Choosing moments to bound the energy of a seven-site cluster with 11 bonds in the Hubbard model

The seven sites have one orbital each, and the 11 bonds are 1–2–3–4–5, 6–7, 1–4, 1–5, 2–4, 2–5, 3–5 and 3–6. The Hamiltonian is H = −t Σ hᵢⱼ + U Σ nᵢ↑nᵢ↓, where hᵢⱼ = Σσ (c†ᵢσ cⱼσ + h.c.) hops along a bond. Here t = 1 and U = 2, so energies are in units of t.

E₀ is the lowest energy of this finite lattice model with seven electrons. Which of 11 families of constraints raise a lower bound on it most?

Bounds are rounded outwards (lower ones down, upper ones up), and in the table of candidates, shares between 1.5% and 2% are rounded down. Unless stated otherwise, gaps and percentages come from the printed numbers.

The one-electron levels are −3.694, −1.252, 0, 1 (three times) and 1.946, so seven free electrons leave an open shell, with one in the three orbitals at 1, at a total of −8.89. With the interaction, the best determinant found gives E₀ ≤ −5.5124, and a Lanczos vector of spin 1/2 over 1225 determinants gives E₀ ≤ −5.8876. Their difference, 0.3752, serves as the correlation energy.

A ground state chosen with total Sᶻ = ½ makes the matrix ⟨A†B⟩ positive semidefinite for A, B in any list of operators, and has ⟨A†(Σnᵢ − 7)⟩ = ⟨A†(Sᶻ − ½)⟩ = 0, so the least ⟨H⟩ under these conditions is a lower bound. The first list has 1, cᵢσ, nᵢ, nᵢ↑nᵢ↓, cᵢ↑cᵢ↓, the spins Sᵢ and their adjoints. Averaging over the six permutations of the sites that preserve H leaves 155 unknown moments, and the bound is −8.3303. No state has the optimal moments found. They make site 6 empty, single and double with probabilities p₀ = 0.000, p₁ = 1.000 and p₂ = 0.000, for which Cauchy–Schwarz limits √(⟨h₃₆⟩² + ⟨h₆₇⟩²) to √(8p₁)(√p₀ + √p₂) = 0.00, yet they have √(1.053² + 1.643²) = 1.95.

At site 1 the equations of motion are
  [c₁↑, H] = −c₂↑ − c₄↑ − c₅↑ + 2n₁↓c₁↑,
  [n₁↓c₁↑, H] = 2n₁↓c₁↑ − (n₁↓c₂↑ − S⁻₁c₂↓ + c†₂↓c₁↑c₁↓) − (n₁↓c₄↑ − S⁻₁c₄↓ + c†₄↓c₁↑c₁↓) − (n₁↓c₅↑ − S⁻₁c₅↓ + c†₅↓c₁↑c₁↓).
They suggest some of these 11 candidates, each taken together with adjoints, spin-rotated images and i ↔ j:
- Hubbard operators: nᵢ↓cᵢ↑ on the 7 sites
- spin-flip hops: c†ᵢ↑cⱼ↓ on the 11 bonds
- triplet pairs: cᵢ↑cⱼ↑ on the 11 bonds
- spin-dressed electrons: Sᶻᵢcⱼ↑ + S⁻ᵢcⱼ↓ on the 11 bonds
- pair-dressed holes: c†ⱼ↓cᵢ↑cᵢ↓ on the 11 bonds
- exchange operators: Sᵢ·Sⱼ on the 11 bonds
- spin-dressed Hubbard operators: Sᶻᵢ(nⱼ↓ − ½)cⱼ↑ + S⁻ᵢ(nⱼ↑ − ½)cⱼ↓ on the 11 bonds
- distant spin dressings: Sᶻᵢcₖ↑ + S⁻ᵢcₖ↓ on the 5 pairs i, k two bonds apart
- distant charge dressings: nᵢcₖ↑ on the 5 pairs i, k two bonds apart
- two-site density matrices: ρ ⪰ 0 on the 11 bonds
- three-site density matrices: ρ ⪰ 0 on the 14 connected triples

Each round tries every candidate left. The table gives the share of the remaining gap that it closes, and the best is kept. A row ends when its family is kept. We stop after six rounds. Figures for sets whose bounds aren't printed use unrounded values.

candidate | round 1 | round 2 | round 3 | round 4 | round 5 | round 6
Hubbard operators | 75%
spin-flip hops | 4% | 0% | 4% | 3% | 2% | 1.6%
triplet pairs | 0.4% | 0% | 0% | 0% | 0.3% | 0.1%
spin-dressed electrons | 0% | 70%
pair-dressed holes | 35% | 12% | 16% | 15% | 29% | 30%
exchange operators | 0% | 0% | 0.4% | 0.4% | 0% | 0%
spin-dressed Hubbard operators | 0% | 12% | 25% | 28% | 35%
distant spin dressings | 0% | 14% | 46%
distant charge dressings | 6% | 3% | 13% | 8% | 5% | 7%
two-site density matrices | 36% | 21% | 3% | 4% | 0% | 0%
three-site density matrices | 66% | 53% | 36% | 31%

round | added | moments | largest block | seconds for the kept set | E₀ ≥ | gap/correlation energy
1 | Hubbard operators | 219 | 17 | 0.07 | −6.4877 | 160%
2 | spin-dressed electrons | 451 | 27 | 0.2 | −6.0706 | 49%
3 | distant spin dressings | 664 | 35 | 0.4 | −5.9866 | 26%
4 | three-site density matrices | 1223 | 35 | 1.7 | −5.9564 | 18%
5 | spin-dressed Hubbard operators | 1486 | 50 | 5.0 | −5.9322 | 12%
6 | pair-dressed holes | 1829 | 65 | 7.6 | −5.9189 | 8.3%

The spin-dressed electrons work together with the Hubbard operators: they raise the bound by under 0.001 in round 1, but by 0.4171 in round 2. Once the Hubbard operators are in, the gain from three-site density matrices falls from 1.615 to 0.319. Leaving one family out of the final set multiplies its gap by 12 (Hubbard operators), 3.7 (spin-dressed electrons), 2.0 (distant spin dressings), 2.1 (three-site density matrices), 1.56 (spin-dressed Hubbard operators) and 1.42 (pair-dressed holes).

Here are some uncertified moments of the optima found, beside the symmetry-averaged trial state's. Spin correlations are left out where the energy needn't fix them yet.

moment | round 1 | round 2 | round 6 | trial state
⟨n₁⟩ | 0.993 | 1.032 | 1.105 | 1.123
⟨n₂⟩ | 0.973 | 0.923 | 0.853 | 0.837
⟨n₃⟩ | 0.994 | 1.064 | 1.137 | 1.157
⟨n₆⟩ | 1.055 | 1.058 | 1.071 | 1.073
⟨n₇⟩ | 1.041 | 1.077 | 1.128 | 1.137
⟨n₁↑n₁↓⟩ | 0.094 | 0.153 | 0.210 | 0.229
⟨n₂↑n₂↓⟩ | 0.066 | 0.110 | 0.103 | 0.103
⟨n₃↑n₃↓⟩ | 0.142 | 0.198 | 0.263 | 0.279
⟨n₆↑n₆↓⟩ | 0.188 | 0.200 | 0.216 | 0.218
⟨n₇↑n₇↓⟩ | 0.122 | 0.171 | 0.217 | 0.226
⟨h₁₂⟩ | 0.698 | 0.717 | 0.694 | 0.693
⟨h₂₃⟩ | 0.635 | 0.646 | 0.628 | 0.628
⟨h₂₄⟩ | 0.503 | 0.522 | 0.620 | 0.641
⟨h₃₆⟩ | 1.044 | 1.018 | 1.028 | 1.006
⟨h₆₇⟩ | 1.428 | 1.499 | 1.492 | 1.519
⟨S₁·S₂⟩ | – | −0.085 | −0.079 | −0.063
⟨S₂·S₃⟩ | – | −0.061 | −0.044 | −0.042
⟨S₂·S₄⟩ | – | −0.110 | −0.060 | −0.056
⟨S₃·S₆⟩ | – | −0.176 | −0.150 | −0.138
⟨S₆·S₇⟩ | – | −0.381 | −0.360 | −0.367

With the multipliers checked in interval arithmetic, the families kept give −5.9189 ≤ E₀ ≤ −5.8876. For other values of U, here is the bracket with the first list and Hubbard operators, and the share of it that one more family closes.

U | −8 | −2 | 1 | 4 | 8 | 16
E₀ ≤ | −28.825 | −13.241 | −7.272 | −4.057 | −2.450 | −1.313
E₀ ≥ | −29.925 | −13.503 | −7.415 | −5.254 | −3.754 | −2.309
spin-flip hops | 4% | 2% | 0% | 0% | 0% | 0%
triplet pairs | 0% | 0% | 0% | 0% | 0% | 0%
spin-dressed electrons | 20% | 42% | 72% | 68% | 81% | 88%
pair-dressed holes | 31% | 31% | 14% | 10% | 8% | 7%
exchange operators | 0% | 0% | 0% | 0% | 0% | 0%
spin-dressed Hubbard operators | 12% | 13% | 5% | 19% | 31% | 65%
distant spin dressings | 6% | 6% | 28% | 8% | 6% | 4%
distant charge dressings | 12% | 14% | 9% | 1% | 0.4% | 0.1%
two-site density matrices | 34% | 33% | 10% | 24% | 32% | 38%
three-site density matrices | 64% | 59% | 43% | 53% | 63% | 69%